Proving the ground-state spin of a seven-site cluster with 16 bonds as a site energy varies

The seven sites have one orbital each, and the 16 bonds are 1–2–…–7, 1–3, 1–5, 1–7, 2–5, 2–6, 3–6, 3–7, 4–6, 4–7 and 5–7. The Hamiltonian is H = −t Σ hᵢⱼ + Σ εᵢnᵢ + U Σ nᵢ↑nᵢ↓, where hᵢⱼ = Σσ (c†ᵢσ cⱼσ + h.c.) hops along a bond. Here t = −1 and U = 8, so energies are in units of |t|. The site energy εᵢ is 1 on sites 6 and 7, and 0 elsewhere.

Let H(λ) be this Hamiltonian with the energy of sites 1 and 2 lowered by λ. E(S) is the finite model's lowest energy with seven electrons and total spin S. Which spin is lowest at each point of 4 ≤ λ ≤ 6?

Lower bounds are rounded down, intervals where the spin is proved are rounded inwards, and those that contain a crossing outwards. Percentages come from the printed intervals.

Values on a grid prove nothing in between, but each E is a minimum of functions linear in λ, and so is concave. It therefore lies above the chord through any two lower bounds, between their points, and below the straight line ⟨H(λ)⟩ of any one trial state, whose slope is that state's occupation of the shifted sites, with a minus sign. The lower bounds below come from verified Cholesky factorizations (the numbers of multiplets are 784 for S = 1/2 and 392 for S = 3/2; 0.9 s in all), and the lines from the lowest state at each point, rounded upwards.

λ | E(1/2) ≥ | line above E(1/2) | E(3/2) ≥ | line above E(3/2) | other spins ≥
4 | −9.5463 | −0.4047 − 2.2853λ | −9.4414 | 0.1724 − 2.4034λ | −8.8673
5 | −12.0428 | 1.1399 − 2.6365λ | −11.9639 | 1.9408 − 2.7809λ | −11.4581
5.5 | −13.3949 | 1.8578 − 2.7731λ | −13.3780 | 2.4293 − 2.874λ | −12.8029
5.7 | −13.9552 | 2.1749 − 2.8298λ | −13.9563 | 2.6234 − 2.9087λ | −13.3486
6 | −14.8169 | 2.674 − 2.9151λ | −14.8365 | 2.9157 − 2.9586λ | −14.1745

The lines above E(1/2) from λ = 4 and 5 meet at λ ≈ 4.39806, at a height of −10.4556. The nearest rival chord, under E(3/2), is at −10.4455 there and clears both ends too, so S = 1/2 on that whole interval. Between λ = 5.5 and 5.7, the chord under E(3/2) minus the line 1.8578 − 2.7731λ above E(1/2) goes from 0.01625 to −0.00743, which gives S = 1/2 from 5.5 up to 5.637. Between λ = 6 and 5.7, the chord under E(1/2) minus the line 2.9157 − 2.9586λ above E(3/2) goes from 0.0190 to −0.00688, which gives S = 3/2 from 6 down to 5.780. The points were chosen one at a time, each near the middle of a long stretch that was still open. Using every interval's chords and the lines from its two ends, they decide this much:

point added | proved | share of the range left open
4 and 6 | S = 1/2 on (4, 4.25); S = 3/2 on (5.95, 6) | 85%
5 | S = 1/2 on (4, 5.33); S = 3/2 on (5.9, 6) | 29%
5.5 | S = 1/2 on (4, 5.61); S = 3/2 on (5.84, 6) | 12%
5.7 | S = 1/2 on (4, 5.678); S = 3/2 on (5.691, 6) | 0.65%

The doublet and the quartet cross somewhere in 5.678 ≤ λ ≤ 5.691. At λ = 5.7 their lines' slopes are −2.8298 and −2.9087, so raising λ favours the quartet.